Delsarte–Yudin and Cohn–Woo three-point bounds for 24 axes on ℝP⁴ with the Gaussian core exp(−4r²)

N = 24 undirected axes in ℝ⁵ act as classical particles. Two at an angle θ have the distance r = sin θ. The energy E sums exp(−4r²) over all 276 pairs, and E₀ is its minimum.

Bounds are rounded outwards (lower ones down, upper ones up). The percentages that pairs and triples leave or close come from the printed bounds.

With t = cos²θ, a pair has f(t) = exp(4t − 4). The zonal polynomials of ℝP⁴ are P₁ = (5t − 1)/4, P₂ = (21t² − 14t + 1)/8, P₃ = (429t³ − 495t² + 135t − 5)/64, P₄ = (2431t⁴ − 4004t³ + 2002t² − 308t + 7)/128, … By the addition theorem, each structure factor S_k = 1 + (1/12) Σ_pairs P_k(t) is a sum of squares. For h = Σ c_k P_k,
E = 288 c₀ − 12 h(1) + Σ_pairs (f − h) + 12 Σ_(k≥1) c_k S_k,
so E₀ ≥ 288 c₀ − 12 h(1) if h ≤ f and c₁, c₂, … ≥ 0.

Where should h touch f? The uniform moments are ⟨t^j⟩ = 1/5, 3/35, 1/21, … If S₁ to S_m vanished, a particle's 23 partners would have Σ t^j = 24⟨t^j⟩ − 1 = 19/5, 37/35, 1/7, … up to j = m. Rule m, the Gauss or Radau quadrature for these sums, puts w partners at each root t of a polynomial. As f's derivatives are nonnegative, its Hermite interpolant there is an h ≤ f. Each has c_k ≥ 0, and proves E₀ ≥ 12 Σ w f. The last column is the rule's own 1 + Σ w P_(m+1)(t), which no real configuration can make negative. All entries are calculated from the unrounded t and w.
m | polynomial | t (w) | f(t) | lower bound | S_(m+1)
1 | 115t − 19 | 0.165 (23) | 0.03547 | 9.78 | −1.1
2 | t(133t − 37) | 0 (9.34), 0.278 (13.66) | 0.01832, 0.05573 | 11.188 | 1.0
At m = 3, 189t² + 14t − 11 has a root outside (0, 1). Rule 2 has S₄ = 2.0, S₅ = −0.096, S₆ = 1.5, S₇ = 1.1, S₈ = 0.84. Imposing S_k ≥ 0 up to k = 14 gives 11.199.

For an explicit h of degree 2, round the nodes to 0, 0.3, 0.3 (doubled where h is tangent). Calculated unrounded and shown to 5 decimals, f's divided differences are
order 0: 0.01832, 0.06081, 0.06081
order 1: 0.14165, 0.24324
order 2: 0.33864
h = 0.01832 + 0.14165t + 0.33864t(t − 0.3)
= 0.01832 + 0.04006t + 0.33864t²
= 0.05535 + 0.21265 P₁ + 0.12901 P₂.
Here f − h = t(t − 0.3)² f⁽³⁾(ξ)/6 ≥ 0, h(1) = 0.39701 and E₀ ≥ 11.17.

Could real particles follow rule 2? Call its shells A, B. The polynomials ℓ_a = Σ ℓ_ak P_k that are 1 on shell a and 0 on the others are 0.2811 − 2.8757 P₁, 0.7189 + 2.8757 P₁. Sums of their products would be uniform averages, so a pair in shell c, at t, would carry 24 Σ ℓ_ak ℓ_bk P_k(t)/n_k − ℓ_a(1)δ_bc − ℓ_b(1)δ_ac triangles with the other sides a and b, where n_k = 1, 14 counts harmonics. The table uses the unrounded t and ℓ.
ab on c | Gram determinant (best signs) | count
AA on A | 1 | 3.541
AB on A | 0.722 | 4.799
BB on A | 0.444 | 8.86
AA on B | 0.722 | 3.282
AB on B | 0.444 | 6.059
BB on B | 0.459 | 6.601
The counts aren't all integers.

For three distinct particles x, y, z let u = x·y, v = x·z, p = y·z − uv and q = (1 − u²)(1 − v²). The zonal polynomials of the azimuths about x become Q₀ = 1, Q₁ = p, Q₂ = (4p² − q)/3, Q₃ = 2p³ − pq, Q₄ = (16p⁴ − 12p²q + q²)/5, Q₅ = (16p⁵ − 16p³q + 3pq²)/3, … Averaged over triples, for i, j of the parity of k, M_k[i, j] = 22⟨u^i v^j Q_k⟩ + ⟨u^(i+j) (1 − u²)^k⟩ is positive semidefinite, by the same addition theorem, and the Gram determinant requires q ≥ p². A semidefinite program adds this up to total degree D, and interval arithmetic verifies its bound.
D | moments | nearest shells t (w) with w > 0.06, uncertified | lower bound | seconds
8 | 14 | 0.004 (9.6), 0.28 (13.4) | no gain | 0.4
12 | 33 | 0 (8.6), 0.09 (1.4), 0.28 (12.6), 0.36 (0.3) | 11.216 | 0.4
16 | 63 | 0.0006 (7.4), 0.05 (2.6), 0.19 (1.5), 0.29 (11.5) | 11.2394 | 1.0
20 | 107 | 0.001 (8.4), 0.11 (2.6), 0.28 (9.8), 0.32 (2.1) | 11.2461 | 4.8
24 | 168 | 0.003 (8.8), 0.15 (3), 0.3 (11.2) | no gain | 39

The best of 1000 numerical descents has, numerically, 3 kinds of site (9 + 9 + 6). Its pairs lie at t = 4×10⁻⁶ (×81), 0.028 (×18), 0.094 (×18), 0.150 (×18), 0.208 (×36), 1/4 (×6), 0.286 (×9), 0.292 (×36), 0.340 (×18), 0.347 (×36), where f = 0.01832, 0.02046, 0.02664, 0.03343, 0.04215, 0.04979, 0.05751, 0.05899, 0.07140, 0.07338 (at the unrounded t). Its verified energy gives 11.2461 ≤ E₀ ≤ 11.3178. Random positions average 18.425, so the correlation energy (the amount that the upper bound saves) is 7.107. Pairs alone leave 1.7% of the correlation energy. Triples close 0% of that at D = 8, 14.3% at D = 12, 34.0% at D = 16, 39.6% at D = 20 and 39.6% at D = 24, leaving 1.0%.

At D = 16 the gain over pairs (uncertified) falls to 88% without q ≥ p², 95% without M₀, 31% without M₁, 4% without M₂, 35% without M₃, 80% without M₄ and 66% without M₅. These tests don't cover the other constraints. At D = 20, S₁ to S₆ are 0.00025, 0.0024, 1.1, 1.8, 0.16, 1.3 in the relaxed optimum and 0.0011, 0.012, 1.1, 1.7, 0.34, 1.2 in the trial. On the trial, the certificate's slack comes from M₅ (37%), penalized triangles (25%), M₂ (18%), M₃ (8%) and smaller terms (12%).